Enclosing the natural occupation numbers of boroxine

Boroxine, B₃H₃O₃, is the planar ring O–BH–O–BH–O–BH, numbered 1 to 6 in that order. The ring atoms lie on a circle in the yz plane, with z pointing from its centre to O1 and numbers increasing from +z towards +y, and outside bonds are radial. Its bonds, and their symmetric copies, are O1–B2 = 1.37 and B–H = 1.19 Å. Ĥ is the Coulomb Hamiltonian of 6 π electrons (36 more are frozen) in 6 orbitals: π₁² π₂² π₃² of Hartree–Fock (RHF) in cc-pVDZ, and the 3 virtual π combinations closest to the STO-3G space. Its rounded integrals define a finite-basis problem, not the continuum one. Energies are in mEh, with totals counted from E(RHF) = −300.708 Eh. The Fock levels are π₁ −640, π₂ −544, π₃ −544, π₄ 231, π₅ 231 and π₆ 352. Percentages are uncertified weights of vectors in excitations i → a of the RHF determinant (only the largest are listed).

ψ is the lowest of 95 ¹A₁ states (in C₂v), and n₁ ≥ … ≥ n₆ are the eigenvalues of its spin-summed one-electron density matrix. Given sharp floors L under its energy and β under the next level, bound them from the energies E and occupations of trial states φ: configuration interaction truncated by excitation rank. Bounds are rounded outwards. Widths are taken from the printed bounds; other table entries, intermediate steps and diagnostics use unrounded values.

As an exception, sums of occupations come from their rounded bounds. The margin (±) from Weyl's inequality is rounded up.

The second ¹A₁ level (42% π₃ → π₅), rounded down, is β = 461. A verified Cholesky factorization of Ĥ − β plus a rank-one term proves that only ψ lies below it (this step needs the whole matrix, and is not timed below). A converged Temple bound gives L ≈ −16.585. By Eckart, the angle between φ and ψ has sin²θ ≤ (E − L)/(β − L). Half of any orbital's occupation is a probability, sin²α, and no measurement separates two states by more than their angle, so α moves by at most θ. By min–max this holds for each n_k.

CISD lies 0.44171 above L, so θ ≤ arcsin √(0.44171/477.585) ≈ 0.03042. Its n₄ = 0.0116 has α = 0.0763, so ψ's lies between 2 sin²(0.0763 − θ) and 2 sin²(0.0763 + θ), in [0.004, 0.023]. Its n₃ = 1.99067 has α = 1.5024, so ψ's lies between 2 sin²(1.5024 − θ) and 2 sin²(1.5024 + θ), in [1.980, 1.998]. Weyl's inequality with the trace distance gives only n₄ = 0.0116 ± 0.0609, which does not even prove it positive. The last column divides by the uncertified true n₄ = 0.0123.
φ | dimension | ms to find φ | E − L | θ ≤ | true θ (uncertified) | n₃ of φ | of ψ | n₄ of φ | of ψ | width/n₄
RHF | 1 | <0.1 | 16.6 | 0.188 | 0.12 | 2 | [1.930, 2] | 0 | [0, 0.070] | 5.7
CISD | 31 | 0.2 | 0.442 | 0.0305 | 0.017 | 1.9907 | [1.980, 1.998] | 0.0116 | [0.004, 0.023] | 1.5
CISDT | 64 | 0.4 | 0.138 | 0.0170 | 0.0078 | 1.9900 | [1.9845, 1.9942] | 0.0120 | [0.007, 0.018] | 0.89
CISDTQ | 89 | 0.6 | 0.00197 | 0.00203 | 0.00084 | 1.9897 | [1.9891, 1.9903] | 0.0123 | [0.0116, 0.0130] | 0.11
CISDTQ5 | 94 | 0.4 | 0.000325 | 0.000826 | 0.00031 | 1.9897 | [1.98944, 1.98992] | 0.0123 | [0.01201, 0.01254] | 0.043

With CISDTQ5's θ ≤ 0.000826:
occupation | φ's natural orbital | in φ | α | in ψ
n₁ | 100% π₁ | 1.99269 | 1.51031 | [1.99249, 1.99289]
n₂, n₃ | degenerate | 1.98968 | 1.49892 | [1.98944, 1.98992]
n₄ | 100% π₆ | 0.01227 | 0.07841 | [0.01201, 0.01254]
n₅, n₆ | degenerate | 0.00783 | 0.06263 | [0.00762, 0.00805]

The weak occupations, from n₄ on, add up to [0.0272, 0.0287], while 6 less the others gives [0.0272, 0.0287]. Provably none lies between 0.02 and 1.98, a common rule for choosing active orbitals. Lowering L by 0.1 would widen n₄ to [0.0081, 0.0173], by 1 to [0.002, 0.031] and by 10 to [0, 0.098].